Five protons in the 0h11/2 shell with an attraction in J = 10 pairs alone: bounds on the lowest I = 3/2 level

Five protons occupy one j = 11/2 orbit, a finite basis of 12 states. In MeV,
H = −n₁₀,
where n_J counts the pairs of angular momentum J = 0, 2, …, 10. The lowest level thus has as many J = 10 pairs as its quantum numbers permit. Bound E, the lowest of the two levels with total spin I = 3/2.

Bounds are rounded outwards (lower ones down, upper ones up), and the certificate's collected terms down. Gaps and percentages come from the printed numbers.

⟨H⟩ depends only on the mean n_J ≥ 0, so minimizing it under any conditions that every state obeys bounds E from below. There are 5·4/2 = 10 pairs, so E ≥ 10·(−1) = −10. Written as a sum over pairs, I² fixes X = 6 n₂ + 20 n₄ + 42 n₆ + 72 n₈ + 110 n₁₀ at I(I + 1) + 5·3·j(j + 1) = 15/4 + 2145/4 = 540. These sum rules give −4.91, at n₀ = 56/11 and n₁₀ = 54/11.

The square of the rank-k multipole operator (k = 2, …, 11) can't be negative. Recoupled into pairs, it is G_k = 5 + 2 Σ R_k(J) n_J ≥ 0, with R_k(J) = −12{11/2 11/2 J; 11/2 11/2 k} (a 6j symbol). With v particles unpaired (the seniority), the quasi-spin Casimir gives n₀ = (5 − v)(9 − v)/24. The levels divide into 1 with v = 3 and 1 with v = 5, so n₀ ≤ 1/2.

Of these 11 inequalities the minimum violates six. Each step imposes the violated one that raises the bound most. Only the closest runners-up are named, and bounds come from the unrounded minima.
1. G₃ = 5 − (6006 n₀ + 3198 n₂ − 1058 n₄ − 2730 n₆ + 294 n₈ + 2574 n₁₀)/3003 is −9.39 there. Imposing G₃ ≥ 0 gives E ≥ −4.17, at n₂ ≈ 2.46, n₄ ≈ 3.38 and n₁₀ ≈ 4.16. In its place, G₁₁ (which was −5.2) would give −4.32, n₀ ≤ 1/2 would give −4.65 and G₅ (which was −8.4) would give −4.68.
2. G₄ = 5 + (6006 n₀ + 1614 n₂ − 2593 n₄ − 525 n₆ + 2373 n₈ − 2871 n₁₀)/3003 is −0.57 there. Imposing G₄ ≥ 0 gives E ≥ −4.13, at n₀ ≈ 0.983, n₂ ≈ 0.858, n₄ ≈ 4.03 and n₁₀ ≈ 4.13.
3. Imposing n₀ ≤ 1/2 gives E ≥ −4.12, at n₀ = 1/2, n₂ ≈ 1.75, n₄ ≈ 3.44, n₆ ≈ 0.193 and n₁₀ ≈ 4.11.
Now all 11 hold. For a certificate, subtract the conditions with rounded multipliers, collect terms, and give all 10 pairs the lowest coefficient:
H ≥ H − 0.1935 G₃ − 0.1118 G₄ − 0.033 (1/2 − n₀) + 0.008396 (X − 540)
≥ −6.0769 + 0.1964 n₀ + 0.1963 n₂ + 0.1962 n₄ + 0.1962 n₆ + 0.5351 n₈ + 0.1963 n₁₀
≥ −6.0769 + 10·0.1962 ≥ −4.12.
Leaving out one group at a time, the linear program falls to −4.65 without the odd-rank G_k, to −4.17 without the even-rank G_k and to −4.13 without seniority.

Trial states in this sector bound E from above. The one of seniority 3, with n_J ≈ 0.50, 0.60, 1.23, 3.68, 2.14, 1.85, gives E ≤ −1.84. One of greatest G₂, with n_J ≈ 0.08, 1.35, 2.13, 2.43, 1.44, 2.58, gives E ≤ −2.58. The best I = 3/2 vector in 48 determinants (40 ms), with n_J ≈ 0.14, 1.20, 2.17, 2.57, 1.33, 2.60, gives E ≤ −2.60. The best vector's excess of 1.52 MeV over −4.12 comes from the certificate's terms (multiplier times value in the unrounded state), led by 0.1935·4.19 for G₃ (53%), 0.3389·1.33 for n₈ (30%) and 0.1118·2.15 for G₄ (16%).

For O of the form a†a†a† (T1) or a†a†a (T2), the three-body terms of O†O + OO† ≥ 0 cancel, which leaves 28 matrix conditions on the n_J, of size ≤ 6. Step 3 violates 15, above all T2 at rank 5/2. That one implies 68 n₀ + 26 n₂ + 13 n₄ + 67 n₆ + 147 n₈ − 90 n₁₀ ≥ 0, where step 3 has −233, and this cut alone gives −3.60. With all 28, a minimum (uncertified) has n_J ≈ 0.50, 1.94, 1.82, 1.59, 0.81, 3.33.
conditions | E ≥ | gap | time
sum rules | −4.91 | 231% | <1 ms
linear program | −4.12 | 152% | 1 ms
+ T1 | −3.48 | 88% | 20 ms
+ T2 | −3.34 | 74% | 40 ms
Gaps to the upper bound are shares of the 1 MeV spread of the pair energies. So −3.34 ≤ E ≤ −2.60 MeV, with the lower bound from the T2 row, whose own certificate isn't printed.

Nearby spins have these numbers of levels, two lower bounds and upper bound.
I | levels | linear program | + T1, T2 | E ≤
1/2 | 1 | −4.08 | −3.27 | −1.85
3/2 | 2 | −4.12 | −3.34 | −2.60
5/2 | 3 | −4.16 | −3.39 | −2.71
7/2 | 4 | −4.22 | −3.44 | −3.28
9/2 | 4 | −4.30 | −3.50 | −3.30
11/2 | 5 | −4.41 | −3.58 | −3.33
13/2 | 4 | −4.50 | −3.66 | −3.33
15/2 | 5 | −4.62 | −3.76 | −3.51
A further trial vector, of unrestricted spin, puts the ground state at or below −5.33. Run on all 17 possible spins, listed or not, the linear program leaves 25/2 ≤ I ≤ 35/2 for it, the least bound among the rest being −5.29 at I = 23/2. Adding T1 and T2 proves that I = 35/2, the least bound among the rest being −5.29 at I = 23/2, where only the linear program was run.